Handy–Bessis bounds for a planar rotor in the potential 6 cos φ + 4 cos 2φ − 12 sin 3φ

A planar rotor has H = n² + V in units of its rotational constant, with V = 6 cos φ + 4 cos 2φ − 12 sin 3φ and n = −i d/dφ on functions of period 2π. V has a local minimum of −16.1 at φ ≈ −1.62; a local minimum of −15.3 at φ ≈ 2.58; a local minimum of −5.32 at φ ≈ 0.628; a local maximum of 8.20 at φ ≈ 1.51; a local maximum of 8.87 at φ ≈ −2.65; a local maximum of 19.6 at φ ≈ −0.442. Bound the lowest level, E₀.

Bounds, including derived ones, are rounded outwards (lower ones down, upper ones up). Widths come from the printed numbers.

The lowest state has no node, so cₜ = ∫ψ cos tφ dφ and sₜ = ∫ψ sin tφ dφ are the moments of a positive measure. For a test function h, (H − E)h = R with
  R = −h″ + (6 cos φ + 4 cos 2φ − 12 sin 3φ − E)h.
At E = E₀, ∫Rψ dφ = 0. Taking h = cos tφ and sin tφ gives
  2cₜ₊₂ + 3cₜ₊₁ + [t² − E]cₜ + 3cₜ₋₁ + 2cₜ₋₂ − 6sₜ₊₃ + 6sₜ₋₃ = 0
  6cₜ₊₃ − 6cₜ₋₃ + 2sₜ₊₂ + 3sₜ₊₁ + [t² − E]sₜ + 3sₜ₋₁ + 2sₜ₋₂ = 0
With c₀ = 1, in terms of E, c₁, s₁, c₂, s₂ and c₃,
  s₃ = (−E + 6c₁ + 4c₂)/12
  c₄ = (E − 6c₁ + 6s₁ + 6Es₁ + 32c₂ − 18s₂)/36
  s₄ = (3 + 3c₁ − Ec₁ + 3c₂ − 6s₂ + 2c₃)/6
  c₅ = (−12 + 3E + 42c₁ + 4Ec₁ − 36s₁ − 24c₂ − 24s₂ + 12Es₂ − 8c₃)/72
  s₅ = (36 + E + 48c₁ − 102s₁ + 6Es₁ + 104c₂ − 18Ec₂ − 18s₂ + 54c₃)/108

Their Toeplitz matrix must be positive. Where that fails, some h has R > 0, which the integral above forbids at E₀. At E = −13,
  h = 160 + cos 3φ + 100 sin 3φ
  h″ = −9 cos 3φ − 900 sin 3φ
  R = 1480 + 962 cos φ + 200 sin φ + 643 cos 2φ + 300 sin 2φ + 22 cos 3φ + 280 sin 3φ + 3 cos 4φ + 300 sin 4φ + 2 cos 5φ + 200 sin 5φ + 600 cos 6φ − 6 sin 6φ
R is positive, with minimum 76 at φ ≈ −1.63. As h > 0 too, the local energy E + R/h exceeds E, and E₀ > −13 (Barta).
The table has the best bounds found as more moments are used, each with an exactly checked h. Diagonalization guides the search for E. The interval's width is relative to the first excitation energy, E₁ − E₀ ≈ 0.265.

moments up to | matrix size | E₀ | width | seconds
harmonic 4 | 5 | [−15.68, 9.08] | 93 | 0.03
harmonic 6 | 7 | [−11.55, 4.23] | 60 | 0.03
harmonic 8 | 9 | [−10.27, −6.68] | 14 | 0.04
harmonic 10 | 11 | [−9.30, −8.18] | 4.2 | 0.06
harmonic 12 | 13 | [−8.95, −8.79] | 0.60 | 0.09
harmonic 14 | 15 | [−8.895, −8.873] | 0.083 | 0.1
harmonic 16 | 17 | [−8.8856, −8.8830] | 0.0098 | 0.2
harmonic 20 | 21 | [−8.884281, −8.884260] | 7.9×10⁻⁵ | 0.3
harmonic 24 | 25 | [−8.884270508, −8.884270422] | 3.2×10⁻⁷ | 0.5

E₀ is concave in the coefficient of sin 3φ in V, with slope ⟨sin 3φ⟩. The same method gives E₀ ≥ −9.09419947 at −12.3 and E₀ ≥ −8.6755812 at −11.7. The chords to E₀ ≤ −8.884270422 at −12 put ⟨sin 3φ⟩ in [0.6956, 0.6998], and diagonalization gives 0.6977.

Let E* be the lowest level for V = 6 cos φ + 2 cos 2φ − 12 sin 3φ. With test functions h,
  R = −h″ + (6 cos φ + 2 cos 2φ − 12 sin 3φ − E)h
  cₜ₊₂ + 3cₜ₊₁ + [t² − E]cₜ + 3cₜ₋₁ + cₜ₋₂ − 6sₜ₊₃ + 6sₜ₋₃ = 0
  6cₜ₊₃ − 6cₜ₋₃ + sₜ₊₂ + 3sₜ₊₁ + [t² − E]sₜ + 3sₜ₋₁ + sₜ₋₂ = 0
  s₃ = (−E + 6c₁ + 2c₂)/12
  c₄ = (E − 6c₁ + 12Es₁ + 70c₂ − 36s₂)/72
  s₄ = (3 + 2c₁ − Ec₁ + 3c₂ − 6s₂ + c₃)/6
At E = −13,
  h = 3300 − cos 3φ + 2000 sin 3φ
  h″ = 9 cos 3φ − 18000 sin 3φ
  R = 30900 + 19799 cos φ + 2000 sin φ + 6597 cos 2φ + 6000 sin 2φ − 22 cos 3φ + 4400 sin 3φ − 3 cos 4φ + 6000 sin 4φ − cos 5φ + 2000 sin 5φ + 12000 cos 6φ + 6 sin 6φ
R is positive, with minimum 1100 at φ ≈ 2.61. Also h > 0, so E* > −13.
Moments up to harmonic 24 put E* in [−9.411248053, −9.411248020], and E* − E₀ in [−0.526977631, −0.526977512].